Band minimum with Rashba spin–orbit coupling, in a square lattice with plane group p4

A spin-½ particle in the infinite plane has H = p² + 0.3 p₁σy − 0.3 p₂σx + V, where p₁ and p₂ are the components of −i∇ along ∇x and across it (on the side of ∇y), and

V = −C₁ − C₂
C₁ = cos 2x + cos 2y
C₂ = cos(2x + y) + cos(x − 2y)

Lengths are in units of a/2π and energies of (2πħ/a)²/2m, for a square of side a. Reciprocal vectors G = (h, j) have integer entries, and |G|² = h² + j². Bound its least energy E₁ over all Bloch vectors.

Bounds are rounded outwards (lower ones down, upper ones up), and squared distances are rounded up. Percentages come from the printed numbers.

Term by term, V ≥ v = −(1×2 + 1×2) = −4. First bound E₀, the least energy of p² + V, whose eigenfunction is positive and so fully symmetric.

function | t = p² | mean square
f₁ = 1 | 0 | 1
f₂ = cos x + cos y | 1 | 1
f₃ = cos 2x + cos 2y | 4 | 1
f₄ = cos(2x + y) + cos(x − 2y) | 5 | 1
f₅ = cos(2x − y) + cos(x + 2y) | 5 | 1
f₆ = cos 2x cos 2y | 8 | 1/4
f₇ = cos(3x − 2y) + cos(2x + 3y) | 13 | 1
f₈ = cos 4x + cos 4y | 16 | 1
f₉ = cos(4x + y) + cos(x − 4y) | 17 | 1

C₁f₁ = f₃
C₂f₁ = f₄
Vf₁ = −f₃ − f₄
C₁f₃ = f₁ + 2 f₆ + (1/2) f₈
C₂f₃ = (1/2) f₂ + (1/2) f₅ + (1/2) f₇ + (1/2) f₉
Vf₃ = −f₁ − 0.5 f₂ − 0.5 f₅ − 2 f₆ − 0.5 f₇ − 0.5 f₈ − 0.5 f₉

Orthogonal to f₁ and f₃, p² + V ≥ t + v ≥ 1 − 4 = −3. So E = −3.039 is a lower bound if the Schur complement of p² + V − E on f₁ and f₃ is nonnegative. Each other function lowers that by at most the product of its couplings over t + v − E, which leaves [[a, b], [b, c]], with
a = 3.039 − 1/4.039 ≥ 2.7914
c = 7.039 − 0.25/0.039 − 0.25/4.039 − 1/7.039 − 0.25/12.039 − 0.25/15.039 − 0.25/16.039 ≥ 0.3718
b = −1
As a > 0 and ac ≥ b², E₀ ≥ −3.039. From above, f₁ + u f₃ has energy (−2 u + 4 u²)/(1 + u²), and u = 0.24 gives E₀ ≤ −0.236. More functions give −0.55859 ≤ E₀ ≤ −0.55858.

Without V the least energy is min [p² − 0.3 |p|] = −0.0225, so E₁ ≥ −4.0225. Multiplying the minimizing spinor plane wave by that eigenfunction gives E₁ ≤ E₀ − 0.0225 ≤ −0.5810. Completing squares, H = (p₁ + 0.15σy)² + (p₂ − 0.15σx)² − 0.045 + V. A gauge field, even a matrix one, can't bring the kinetic energy below that of the spinor's modulus, so this diamagnetic inequality gives E₁ ≥ E₀ − 0.045 ≥ −0.6036. Or give a share s of p² to the spin terms and the rest to V, and add the two parts' least energies. These rows include the best of s = 0.1, 0.2, …, 0.9:

s | spin part ≥ | lattice part ≥ | E₁ ≥
0.1 | −0.2250 | −0.6549 | −0.8799
0.3 | −0.0750 | −0.9305 | −1.0055

V's symmetries, with the spin turned to match, and time reversal leave 1/4 of the zone, a triangle with corners Γ = (0, 0), M = (1/2, 1/2) and M′ = (1/2, −1/2). Keep 354 spinor waves, and use H ≥ p² − 0.3 |p| − 4 on the rest, with |p| ≥ |G| − max |k|, in a Schur complement at energy 0.5, to get a lower matrix. Cut the domain into cells, and let μ be the lower matrix's least eigenvalue at k, which is at most the lowest band there. For any point c, μ − |k − c|² is concave in k, so its least value at the corners bounds the whole cell. With rounded entries, eight triangles give E₁ ≥ −0.6082:

corners | μ there | c | squared distance to c | least difference
Γ, (1/8, 1/8), (1/4, 0) | −0.5837, −0.5934, −0.5888 | (0.14, 0.03) | 0.0205, 0.0093, 0.0130 | −0.6042
Γ, (1/4, 0), (1/8, −1/8) | −0.5837, −0.5888, −0.5934 | (0.14, −0.03) | 0.0205, 0.0130, 0.0093 | −0.6042
(1/8, −1/8), (1/4, 0), (1/4, −1/4) | −0.5934, −0.5888, −0.5784 | (0.21, −0.1) | 0.0079, 0.0116, 0.0241 | −0.6025
(1/8, 1/8), (1/4, 1/4), (1/4, 0) | −0.5934, −0.5784, −0.5888 | (0.21, 0.1) | 0.0079, 0.0241, 0.0116 | −0.6025
(1/4, −1/4), (1/2, 0), M′ | −0.5784, −0.5515, −0.5224 | (0.42, −0.22) | 0.0298, 0.0548, 0.0848 | −0.6082
(1/4, 0), (1/4, 1/4), (1/2, 0) | −0.5888, −0.5784, −0.5515 | (0.3, 0.1) | 0.0125, 0.0250, 0.0500 | −0.6034
(1/4, 0), (1/2, 0), (1/4, −1/4) | −0.5888, −0.5515, −0.5784 | (0.3, −0.1) | 0.0125, 0.0500, 0.0250 | −0.6034
(1/4, 1/4), M, (1/2, 0) | −0.5784, −0.5224, −0.5515 | (0.42, 0.22) | 0.0298, 0.0848, 0.0548 | −0.6082

Ritz's value at about (0.111, −0.110), found by the bisection below, gives E₁ ≤ −0.593573. The slack is the distance to the best upper bound, as a share of E₀ − E₁ ≈ 0.0350. Now bisect the worst cell repeatedly, each half keeping its parent's bound if that is better. Here the corner values and distances aren't rounded.

method | E₁ ≥ | slack | time
diamagnetic | −0.6036 | 29% | –
sharing, s = 0.1 | −0.8799 | 818% | –
one triangle | −0.7761 | 522% | 0.3 s
eight triangles | −0.6071 | 39% | 2.7 s
30 triangles | −0.5956 | 5.8% | 7.3 s
120 triangles | −0.593624 | 0.15% | 26 s
500 triangles | −0.593574 | 0.0029% | 130 s

So −0.593574 ≤ E₁ ≤ −0.593573. At Γ the band is at least −0.5837, so the minimum isn't there. The spin terms gain between 1.55 and 1.56 times what they do without V. At other couplings:

spin–orbit terms times | E₀ − E₁ | without V | a near-best k
0.5 | [0.0086, 0.0087] | 0.0056 | (0.06, −0.05)
1 | [0.0349, 0.0350] | 0.0225 | (0.11, −0.11)
1.5 | [0.0800, 0.0802] | 0.0506 | (0.17, 0.17)